12 repelling beads joined by 15 springs

Classical beads a to l move in three dimensions. Each of the springs ab, bc, bl, cd, ch, de, dj, ef, el, fg, fh, hi, ij, il, jk has the energy r²/2, and each of the 66 pairs of beads adds 1/r, r being their distance. Springs can cross. Enclose the lowest energy E₀.

Bounds are rounded outwards (lower ones down, upper ones up), the best c down, and energies in other dimensions up. Unless stated otherwise, gaps come from the printed bounds.

For any w > 0, 1/r ≥ m(w) − wr²/2 with m = (3/2)w^(1/3), and equality at w = 1/r³. Giving each pair a weight w leaves Σ m(w) plus a quadratic form in the positions, with the matrix Ω = L − L(w), where L is the springs' graph Laplacian and L(w) that of the weights. So Ω ⪰ 0 proves E₀ ≥ Σ m(w).

Equal weights. The degrees are 1, 3, 3, 3, 3, 3, 1, 3, 3, 3, 1, 3, and det(λ − L) = λ(λ − 1)(λ − 2)²(λ − 4)(λ − 5)(λ³ − 8λ² + 16λ − 6)². Its lowest nonzero root, 0.48586, must cover the eigenvalue 12w of L(w), so w = 0.04048 (rounded down) and E₀ ≥ 33.99.

Paths. There are 15, 27, 15, 6, 3 pairs at graph distances D = 1, 2, 3, 4, 5. Try w = c/D³. By Cauchy–Schwarz a pair's r² is at most D times the sum of r² along a shortest path, so it loads each spring there by c/D², shared equally among such paths. The loads, divided by c, are
bc bl dj ef fh ij: 1 + 4/4 + 3/9 + 2/16 + 1/25 = 2.4983
cd ch de el hi il: 1 + 4/4 + (5/2)/9 + 1/16 + (1/2)/25 = 2.3603
ab fg jk: 1 + 2/4 + 4/9 + 2/16 + 2/25 = 2.1494
Loads up to 1 keep Ω ⪰ 0, so c ≈ 0.4003. The unrounded c gives m ≈ 1.1055, 0.5527, 0.3685, 0.2764, 0.2211 and E₀ ≥ 39.35. Testing Ω directly allows c = 0.4861, for 41.98.

Free weights. E is convex in the Gram matrix of the beads, so its minimum in 11 dimensions is easy to find, and its unrounded distances give the best w, here rounded down.
pairs | D | r | w | m | r in 3D
ab fg jk | 1 | 1.304 | 0.45 | 1.1495 | 1.30
bc bl dj ef fh ij | 1 | 1.428 | 0.343 | 1.0500 | 1.33–1.46
cd ch de el hi il | 1 | 1.415 | 0.353 | 1.0601 | 1.18–1.77
ac al dk eg gh ik | 2 | 2.622 | 0.0554 | 0.5718 | 2.55–2.65
bd be bh bi cf cj df ej fi fl hj jl | 2 | 2.432 | 0.0695 | 0.6167 | 2.18–2.66
ce ci dh dl ei hl | 2 | 1.787 | 0.175 | 0.8390 | 1.42–2.05
cl di eh | 2 | 1.544 | 0.271 | 0.9707 | 1.19–1.73
ad ae ah ai cg ck dg ek gi gl hk kl | 3 | 3.664 | 0.0203 | 0.4092 | 3.41–3.94
bf bj fj | 3 | 3.266 | 0.0286 | 0.4587 | 3.33–3.49
af aj bg bk fk gj | 4 | 4.444 | 0.0113 | 0.3366 | 4.49–4.68
ag ak gk | 5 | 5.525 | 0.00592 | 0.2714 | 5.56–5.78
Ω has the diagonal 0.324, 1.506, 1.095, 1.095, 1.095, 1.506, 0.324, 1.095, 1.095, 1.506, 0.324, 1.095, and exact elimination finds only the positive pivots 0.324, 0.571, 0.531, 0.509, 0.643, 0.872, 0.003, 0.05, 0.008, 0.05, 0.001. So E₀ ≥ 44.00. Weights of 14 digits (0.02 s) give 44.02, and with the best of 150 descents in 3D,
44.02 ≤ E₀ ≤ 44.58.

Relative to the upper bound, the gap is 24% with equal weights, 12% with paths, 5.8% with the best c and 1.3% with free weights. The relaxed optimum spans 4 dimensions (numerically), with Σx² = 22.0, 22.0, 1.79, 1.79 along its principal axes. The trial has Σx² = 24.5, 22.3, 2.59. Of the gap, from unrounded values, 12.6% is the quadratic form Ω, and the tangents lose 87.4%, led by the rows of cd (26.9%), cl (25.0%) and ce (21.9%). The best energies found in 1D (57.28) and in 2D (45.69) obey the same bound.